3-state Potts model on the fcc lattice of corners and face centres, with J₁, J₁′, J₂ and J₂′

The infinite fcc lattice of corners and face centres consists of the integer points (x, y, z) with no odd coordinate (type A) or two (type B), with metric R² = x² + y² + z². Each site has one of 3 colours s, and H = Σ J δ(sᵢ, sⱼ), counting each pair once, with couplings labelled by symmetry class.

class | R² | example | pairs per site
1 | 2 | (0,0,0) to (1,1,0), A–B | 3
1′ | 2 | (1,1,0) to (1,0,1), B–B | 3
2 | 4 | (−1,1,0) to (1,1,0), B–B, ends share 2 class-1 neighbours | 3/2
2′ | 4 | (0,0,0) to (2,0,0), A–A | 3/4

Bound the ground-state energy per site, E₀, for (J₁, J₁′, J₂, J₂′) = (−5, 3, 2, −2), (−8, 7, 4, 2) and (4, 2, 1, −1).

With spatial averages P = ⟨δ(sᵢ, sⱼ)⟩, the energy per site is E = 3J₁P₁ + 3J₁′P₁′ + (3/2)J₂P₂ + (3/4)J₂′P₂′. An inequality that holds in every state of a small cluster can be averaged over all the cluster's symmetry images. That makes it a linear constraint on these moments in any configuration, periodic or not. Below, a, b, c, … are the values on a cluster's sites, in order, and brackets give the classes of their pairs. Each step adds a constraint that the last optimum violates, and minimizes E again. The steps were picked from a wider search, with the final certificate known.

For (−5, 3, 2, −2), E = −15P₁ + 9P₁′ + 3P₂ − (3/2)P₂′. Term by term, E ≥ −33/2 at the moments (P₁, P₁′, P₂, P₂′) = (1, 0, 0, 1).
On the equilateral triangle a (0,0,0), b (1,1,0), c (1,0,1) [ab, ac in class 1; bc in 1′], weights −1, 1, 1 give ⟨Σ N²⟩ = 3 − 4P₁ + 2P₁′ ≥ 1, or L₁ = 1 − 2P₁ + P₁′ ≥ 0. Here N is the total weight of the sites of one colour, and 3 integers with a given sum have the least Σ N² when as equal as possible. It was −1 at the last optimum; now linear programming gives E ≥ −9 at (1/2, 0, 0, 1).
On the regular tetrahedron a (0,0,0), b (1,1,0), c (1,0,1), d (0,1,1) [ab, ac, ad in 1; bc, bd, cd in 1′], weights −1, 1, 1, 1 give ⟨Σ N²⟩ = 4 − 6P₁ + 6P₁′ ≥ 1+1, or L₂ = 1 − 3P₁ + 3P₁′ ≥ 0. It was −1/2; now E ≥ −17/2 at (2/3, 1/3, 0, 1).
On (0,0,0), (−1,1,0), (1,1,0) [ab, ac in 1; bc in 2], weights −1, 1, 1 give ⟨Σ N²⟩ = 3 − 4P₁ + 2P₂ ≥ 1, or L₃ = 1 − 2P₁ + P₂ ≥ 0. It was −1/3; now E ≥ −15/2 at (2/3, 1/3, 1/3, 1).
On a (1,0,−1), b (1,−1,0), c (0,0,0), d (1,1,0), e (1,0,1) [ac, bc, cd, ce in 1; ab, ad, be, de in 1′; ae, bd in 2], weights 1, 1, −2, 1, 1 give ⟨Σ N²⟩ = 8 − 16P₁ + 8P₁′ + 4P₂ ≥ 1+1, or L₄ = 3 − 8P₁ + 4P₁′ + 2P₂ ≥ 0. It was −1/3; now E ≥ −7 at (2/3, 1/3, 1/2, 1).
The certificate is E + 7 = L₂ + (3/2)L₄ + (3/2)(1 − P₂′), in which no term is negative. From above, a search of periodic cells suggests colour 1 at (1,0,−1), (0,1,1); colour 2 at (0,3,1), (1,0,3); otherwise colour 3, with periods (2,2,0), (2,−2,0), (2,0,4) (16-site cell). Per cell 32 of 48, 16 of 48, 12 of 24 and 12 of 12 pairs are alike, which matches the optimum, so E₀ = −7.
Relative to the ordering energy (a uniformly random configuration’s energy minus this one’s), −3/2 + 7 = 11/2, the gap went 173%, 36%, 27%, 9.1%, 0, and dropping one constraint reopens it to 9.1% (L₂) or 9.1% (L₄). For general couplings the multipliers are −3J₁ − 3J₁′ − 3J₂ on L₁, J₁ + 2J₁′ on L₂, 3J₂/4 on L₄ and −3J₂′/4 on (1 − P₂′). Varying J₂ alone, the proof holds for 0 ≤ J₂ ≤ 2.

For (−8, 7, 4, 2), E = −24P₁ + 21P₁′ + 6P₂ + (3/2)P₂′. With L₁ to L₄, E ≥ −33/4 at (5/12, 1/12, 0, 0).
On the square a (1,0,−1), b (1,−1,0), c (1,1,0), d (1,0,1) [ab, ac, bd, cd in 1′; ad, bc in 2], unit weights give ⟨Σ N²⟩ = 4 + 8P₁′ + 4P₂ ≥ 4+1+1, or L₅ = −1 + 4P₁′ + 2P₂ ≥ 0. It was −2/3; now E ≥ −15/2 at (1/2, 1/6, 1/6, 0).
On the regular octahedron a (1,0,−1), b (1,−1,0), c (0,0,0), d (2,0,0), e (1,1,0), f (1,0,1) [ac, ad, bc, bd, ce, cf, de, df in 1; ab, ae, bf, ef in 1′; af, be in 2; cd in 2′], weights 1, 1, −1, −1, 1, 1 give ⟨Σ N²⟩ = 6 − 16P₁ + 8P₁′ + 4P₂ + 2P₂′ ≥ 1+1, or L₆ = 2 − 8P₁ + 4P₁′ + 2P₂ + P₂′ ≥ 0. It was −1; now E ≥ −6 at (1/2, 1/6, 1/6, 1).
The certificate is E + 6 = 3L₂ + (9/8)L₅ + (15/8)L₆ + (3/8)(1 − P₂′). Take colour 1 at (3,3,0), (0,1,1), (2,1,1), (3,3,2), (1,0,3), (1,2,3); colour 2 at (1,1,0), (0,3,1), (2,3,1), (1,1,2), (3,0,3), (3,2,3); otherwise colour 3, with periods (4,0,0), (0,4,0), (0,0,4) (32-site cell). Per cell 48 of 96, 16 of 96, 8 of 48 and 24 of 24 pairs are alike, which matches the optimum, so E₀ = −6.
Relative to the ordering energy, 3/2 + 6 = 15/2, the gap went 30%, 20%, 0, and dropping one constraint reopens it to 20% (L₂), 13% (L₅) or 20% (L₆). As P₂ = 1/6 − (2/3)L₂ + (1/4)L₅ + (1/4)L₆ + (1/4)(1 − P₂′), any configuration within ε of E₀ has 1/6 − (2/9)ε ≤ P₂ ≤ 1/6 + (2/3)ε.

For (4, 2, 1, −1), E = 12P₁ + 6P₁′ + (3/2)P₂ − (3/4)P₂′. With L₁ to L₆, E ≥ 0 at (0, 0, 1/2, 1).
On the sites of L₂, unit weights give ⟨Σ N²⟩ = 4 + 6P₁ + 6P₁′ ≥ 4+1+1, or L₇ = −1 + 3P₁ + 3P₁′ ≥ 0. It was −1; now E ≥ 5/4 at (0, 1/3, 0, 1).
On the tetrahedron a (1,−1,0), b (0,0,0), c (1,1,0), d (1,0,1) [ab, bc, bd in 1; ad, cd in 1′; ac in 2], unit weights give ⟨Σ N²⟩ = 4 + 6P₁ + 4P₁′ + 2P₂ ≥ 4+1+1, or L₈ = −1 + 3P₁ + 2P₁′ + P₂ ≥ 0. It was −1/3; now E ≥ 7/4 at (0, 1/3, 1/3, 1).
The certificate is E − 7/4 = L₇ + (3/2)L₈ + (9/2)P₁ + (3/4)(1 − P₂′). Take colour 1 at (0,0,0), (0,2,0), (0,0,2), (0,2,2); colour 2 at (1,0,−1), (1,1,0), (0,1,1), (0,3,1), (1,3,2), (1,0,3); otherwise colour 3, with periods (2,2,0), (2,−2,0), (2,0,4) (16-site cell). Per cell 0 of 48, 16 of 48, 8 of 24 and 12 of 12 pairs are alike, which matches the optimum, so E₀ = 7/4.
Relative to the ordering energy, 25/4 − 7/4 = 9/2, the gap went 39%, 11%, 0, and dropping one constraint reopens it to 22% (L₇) or 11% (L₈). For general couplings the multipliers are J₁′ − J₂ on L₇, 3J₂/2 on L₈, (6J₁ − 6J₁′ − 3J₂)/2 on P₁ and −3J₂′/4 on (1 − P₂′). Varying J₁′ alone, the proof holds for 1 ≤ J₁′ ≤ 7/2. Below 1 the structure is beaten by colour 1 at (0,0,0), (0,0,2); colour 2 at (1,1,0), (1,0,1), (0,1,1); otherwise colour 3, with periods (2,2,0), (2,0,2), (0,2,2) (8-site cell), with moments (0, 1/2, 0, 1).

The searches whose results were kept took 0.5 s.